Stability against breakup of p π⁺ p̄ μ⁻

Four point charges move in continuous three-dimensional space, with H = Σ pᵢ²/2mᵢ + Σᵢ<ⱼ qᵢqⱼ/rᵢⱼ and ħ = 1. Particles 1 to 4 are p, p̄, π⁺, μ⁻, with charges +1, −1, +1, −1 and masses 8.88, 8.88, 1.321, 1 in muon masses, so that energies are in muonic hartree. Only Coulomb forces act, and nothing decays. E is the bottom of the spectrum, at zero total momentum. Labels such as 12 name groups of particles. Is there a bound state, and by how much?

All bounds are rounded outwards (lower ones down, upper ones up). Percentages come from the printed numbers and, except the first trial function's, are rounded down.

By the HVZ theorem the continuum starts at the lowest breakup into two fragments. A trial energy proves binding only against lower bounds on those. A fragment with no attraction counts as 0, and a pair with attraction −g/r and ν = 1/mᵢ + 1/mⱼ has −g²/(2ν). Triples are bounded below by a verified local energy (Barta) or by their pairs. Upper bounds come from Gaussians or from their own breakups. Rounded outwards:
12 (p p̄): g = 1, ν = 1/8.88 + 1/8.88, energy −2.22
14 (p μ⁻): g = 1, ν = 1/8.88 + 1, energy [−0.449393, −0.449392]
23 (p̄ π⁺): g = 1, ν = 1/8.88 + 1/1.321, energy [−0.574968, −0.574967]
34 (π⁺ μ⁻): g = 1, ν = 1/1.321 + 1, energy [−0.284576, −0.284575]
123 (p p̄ π⁺): [−2.223080, −2.220000], not shown to be below its pair 12
124 (p p̄ μ⁻): [−2.223040, −2.220000], not shown to be below its pair 12
134 (p π⁺ μ⁻): [−0.450285, −0.449392], not shown to be below its pair 14
234 (p̄ π⁺ μ⁻): [−0.575735, −0.574967], not shown to be below its pair 23

The breakups are:
fragments | their charges | energy
12 + 34 | 0, 0 | [−2.504576, −2.504575]
124 + 3 | −1, +1 | [−2.223040, −2.220000]
123 + 4 | +1, −1 | [−2.223080, −2.220000]
14 + 23 | 0, 0 | [−1.024361, −1.024359]
234 + 1 | −1, +1 | [−0.575735, −0.574967]
134 + 2 | +1, −1 | [−0.450285, −0.449392]
13 + 24 | +2, −2 | 0
The lowest is 12 + 34.

A first trial function is exp(−Σ aᵢⱼrᵢⱼ²), with a₁₂ = 5.6, a₁₄ = 0.0015, a₂₃ = 0.0025, a₃₄ = 0.091 and the rest zero. Its kinetic energy is (3/2)Σaν ≈ (3/2)(5.6 × 0.2252 + 0.0015 × 1.113 + 0.0025 × 0.8696 + 0.091 × 1.757) ≈ 2.137. Each ⟨1/r⟩ is √(8/(πΩ)), where Ω is the pair's resistance in a network of conductances aᵢⱼ: Ω₁₂ = 0.1785, Ω₁₃ = 251.6, Ω₁₄ = 254.3, Ω₂₃ = 251.6, Ω₂₄ = 254.3, Ω₃₄ = 10.88. The potential energy is −3.777 + 0.1006 − 0.1001 − 0.1006 + 0.1001 − 0.4838 ≈ −4.261. The total, about −2.124, is 15% short of −2.504576.

Sums of such Gaussians, with every aᵢⱼ locally optimized as a random search adds terms, under a growing cap on their widths, give in ball arithmetic the upper bounds U. Margins are relative, and rounded down.
Gaussians | U | margin below −2.504576 | seconds
1 | −2.1229 | −15.3% | 0.2
3 | −2.4458 | −2.35% | 0.5
8 | −2.4977 | −0.275% | 1.4
20 | −2.503872 | −0.0282% | 3.3
60 | −2.504468 | −0.00432% | 6.8
200 | −2.504515 | −0.00244% | 22
With one Gaussian, this search didn't improve on the function above.

The best U stays 6.0×10⁻⁵ above the fragments' upper bound, with ⟨r₁₄⟩ = 98 in the last trial state. So no binding is found, though these bounds don't exclude it. A separate splitting of H into triples gives E ≥ −2.5155, so the binding energy is at most 0.0110.